Random isotopes in a harmonic body-centred cubic lattice: the zero-point energy

Atoms of mass 1 on the infinite body-centred cubic lattice have one displacement x each. A site has 8 neighbours. A bond costs ½K(x_i − x_j)², with K = 1. Independently, with probability 1/2, each atom has its mass multiplied by 1/9.
Bound the quantum ground-state energy per atom, e, with ħ = 1.

Bounds and ranges, including those in percent, are rounded outwards (lower ends down, upper ends up). Gaps and other percentages come from the printed bounds.

Let ξ = 1 or 9 be the factor on an atom's inverse mass, so that ξ_k = ⟨ξᵏ⟩ = 5, 41, 365, 3281, 29525. With D the force-constant matrix in mass-weighted coordinates, e = ½ tr √D per atom. This is 1.38730 to 1.38735 if every ξ = 1, and 4.16191 to 4.16204 if every ξ = 9. It is jointly concave in the ξ's and, as a trace norm, jointly convex in their square roots. By Jensen's inequality, the uniform crystal with ξ = 5 gives e ≤ 3.1022, and that with ξ = 4 = ⟨√ξ⟩² gives e ≥ 2.7746. The latter is also the energy of two pure domains, up to rounding.

At most μ₀ = 1 mode per atom can have ω > 0. The moments μ_k = tr Dᵏ per atom are sums over closed walks on the atoms. Staying has the weight 8/m, and stepping along a bond −K/m. Using one atom j times brings a factor ξ_j:
μ₁ = 8ξ₁ = 40
μ₂ = 64ξ₂ + 8ξ₁² = 2824
μ₃ = 512ξ₃ + 192ξ₁ξ₂ = 226240
μ₄ = 4096ξ₄ + 2048ξ₁ξ₃ + 1032ξ₂² + 112ξ₁²ξ₂ + 96ξ₁⁴ = 19086168
μ₅ = 32768ξ₅ + 20480ξ₁ξ₄ + 20800ξ₂ξ₃ + 2240ξ₁²ξ₃ + 2240ξ₁ξ₂² + 3840ξ₁³ξ₂ = 1673668800

Now 2e sums ω over the modes, and μ_k sums ω²ᵏ. By Hölder's inequality, e ≤ ½√(μ₀μ₁) ≤ 3.1623 and e ≥ ½√(μ₁³/μ₂) ≥ 2.3802. Polynomials that are nonnegative for ω ≥ 0 and have no odd power beyond ω, summed over the modes, do better:
(ω − 3)²(ω − 9)²(ω² + 24ω + 171) = ω⁶ − 207ω⁴ + 19035ω² − 93312ω + 124659 ≥ 0, so 186624e ≤ 124659μ₀ + 19035μ₁ − 207μ₂ + μ₃, or e ≤ 2.8278.
ω(ω − 6)²(ω − 9)²(31ω³ + 930ω² + 9999ω + 40500) = 31ω⁸ − 7578ω⁶ + 698463ω⁴ − 36452916ω² + 118098000ω ≥ 0, so 236196000e ≥ 36452916μ₁ − 698463μ₂ + 7578μ₃ − 31μ₄, or e ≥ 2.5759.

Such polynomials with n double roots need the moments up to μ_2n, and the best roots are Gauss nodes. The moments are exact, from an expansion in the fluctuations of ξ with the listed number of terms.
n | μ_2n/μ_(2n−1) | terms | e ≥ | e ≤ | gap/upper bound | seconds from n − 1 to n
2 | 84.4 | 468 | 2.584 | 2.826 | 8.6% | 0.003
3 | 90.7 | 5020 | 2.726 | 2.791 | 2.3% | 0.01
4 | 95.7 | 50352 | 2.7654 | 2.7868 | 0.77% | 0.09
5 | 99.7 | 485240 | 2.7724 | 2.7851 | 0.46% | 1
The moments haven't caught up with the lower bound from uniform crystals, and 2.7746 ≤ e ≤ 2.7851.

The random mixture lies at most 0.38% above two pure domains. At other probabilities, with n = 4 or the domains for the lower bound:
probability | μ₁ | μ₂ | e ≥ | e ≤ | excess over domains
0.1 | 14.4 | 601.92 | 1.6647 (domains) | 1.6706 | at most 0.36%
0.25 | 24 | 1416 | 2.0809 (domains) | 2.0919 | at most 0.53%
0.75 | 56 | 4296 | 3.4682 (domains) | 3.4777 | at most 0.28%
0.9 | 65.6 | 5209.92 | 3.8844 (domains) | 3.8904 | at most 0.16%